Partition function of an Ising spin glass on a 3×4 square grid

Spins σ = ±1 on sites a to l have H = −ΣJσσ′ over 17 bonds.
J = 1: ab, ae, bf, cd, cg, dh, ei, fg, gh, gk, hl, kl
J = −1: bc, ef, fj, ij, jk
Bound ln Z at kT = 2.

Bounds are rounded outwards (lower ones down, upper ones up), and the gaps between them come from the printed numbers.

As a trial state, keep only the tree ab, ae, bc, cd, dh, fj, gh, gk, ij, jk, kl. Correlations multiply along it, with t = tanh(1/2) = 0.4621, so the other bonds' J⟨σσ⟩ are: bf via cdhgkj, −t⁷; cg via dh, t³; ef via abcdhgkj, t⁹; ei via abcdhgkj, −t⁹; fg via jk, t³; hl via gk, t³. Gibbs–Bogoliubov adds (3t³ − t⁷)/T to 12 ln 2 + 11 ln cosh(1/2), so ln Z ≥ 9.784. Retuning the tree's correlations gives 9.880, with gk moving most, to 0.71.

If a random tree contains each bond with probability ρ, then H is the mean of tree models with couplings J/ρ, and convexity bounds ln Z from above. With the two trees
ab, bc, cg, dh, ef, fg, fj, gk, hl, ij, kl
ae, bc, bf, cd, ef, ei, fg, gh, hl, ij, jk
equally likely, ln Z ≤ 12 ln 2 + 6 ln cosh(1) + 5 ln cosh(1/2) ≤ 11.522. Over all 2,415 spanning trees, ρ is the effective resistance: 13/23 on fg; about 0.57 on bf, cg, fj, gk; 67/115 on ef, gh; 109/161 on bc, jk; about 0.71 on ab, ae, cd, dh, ei, hl, ij, kl. The unrounded values give 11.338.

Any n sites can hold Σρ ≤ n − 1, and within that limit the best ρ evens out |J|/ρ. The densest part is the whole graph, with Σ|J| = 17 for eleven tree bonds. So ln Z ≤ 12 ln 2 + 11 ln cosh(17/22) ≤ 11.320, whatever the signs.

Splitting Z by the relative signs of some spins merges them into one, which feels the sum of their fields. Each line bounds one branch's ln Z with its own best ρ, after any constant ΣJσσ′/T among the merged spins.
b = g: field a + 2f + h + k; 11 ln 2 + ln cosh(1) + 5 ln cosh(4/5) + 2 ln cosh(3/4) + 2 ln cosh(1/2) ≤ 10.269
b = −g: field a − 2c − h − k; 11 ln 2 + ln cosh(1) + 4 ln cosh(3/4) + 5 ln cosh(7/10) ≤ 10.228
b = g = l: field a + 2f + 2h + 2k; 10 ln 2 + 4 ln cosh(1) + 3 ln cosh(5/6) + 2 ln cosh(1/2) ≤ 9.8465
b = g = −l: field a + 2f; 10 ln 2 + ln cosh(1) + 4 ln cosh(3/4) + 3 ln cosh(1/2) ≤ 8.7587
b = −g = l: field a − 2c; 10 ln 2 + ln cosh(1) + 3 ln cosh(2/3) + 5 ln cosh(1/2) ≤ 8.5883
b = −g = −l: field a − 2c − 2h − 2k; 10 ln 2 + 4 ln cosh(1) + 5 ln cosh(7/10) ≤ 9.8030
b = g = l = e: field 2a + f + 2h + i + 2k; 9 ln 2 + 3 ln cosh(1) + 3 ln cosh(5/6) + 2 ln cosh(1/2) ≤ 8.7195
b = g = l = −e: field 3f + 2h − i + 2k; 9 ln 2 + ln cosh(3/2) + 4 ln cosh(1) + 2 ln cosh(1/2) ≤ 9.0692
b = g = −l = e: field 2a + f + i; 9 ln 2 + ln cosh(1) + 3 ln cosh(2/3) + 3 ln cosh(1/2) ≤ 7.6549
b = g = −l = −e: field 3f − i; 9 ln 2 + ln cosh(3/2) + 2 ln cosh(3/4) + 3 ln cosh(1/2) ≤ 7.9707
b = −g = l = e: field 2a − 2c − f + i; 9 ln 2 + 2 ln cosh(1) + 3 ln cosh(2/3) + 3 ln cosh(1/2) ≤ 8.0887
b = −g = l = −e: field −2c + f − i; 9 ln 2 + ln cosh(1) + 3 ln cosh(2/3) + 3 ln cosh(1/2) ≤ 7.6549
b = −g = −l = e: field 2a − 2c − f − 2h + i − 2k; 9 ln 2 + 5 ln cosh(1) + 3 ln cosh(5/6) ≤ 9.3469
b = −g = −l = −e: field −2c + f − 2h − i − 2k; 9 ln 2 + 4 ln cosh(1) + 3 ln cosh(5/6) ≤ 8.9131
The table sums Z over these branches and those of further splits, giving each its own retuned tree for the lower bound. The spins are picked greedily for the upper bound, in an untimed search. Gaps are relative to ln Z − 12 ln 2, which by enumeration is 2.040.
spins merged | ln Z ≥ | ln Z ≤ | gap | time
bg | 10.045 | 10.942 | 44% | 0.09 s
bgl | 10.169 | 10.794 | 31% | 0.1 s
bgle | 10.222 | 10.694 | 23% | 0.3 s
bglej | 10.341 | 10.389 | 2.4% | 0.1 s
bglejd | 10.358 | 10.359 | 0.049% | 0.08 s

Of six rings of 4 bonds, abfe, bcgf and efji are frustrated. Enumeration gives the levels −13 (×6), −11 (×24), −9 (×66), −7 (×186), … and ln Z = 10.358. Bethe's choice ρ = 1 gives 10.360, which the bounds already show to be too high. At other temperatures, without branching, ln Z is bounded as follows.
T | tree ≥ | exact | reweighted ≤
8 | 8.40 | 8.45 | 8.53
4 | 8.67 | 8.84 | 9.12
1 | 14.95 | 15.41 | 18.19
1/2 | 27.44 | 27.87 | 34.72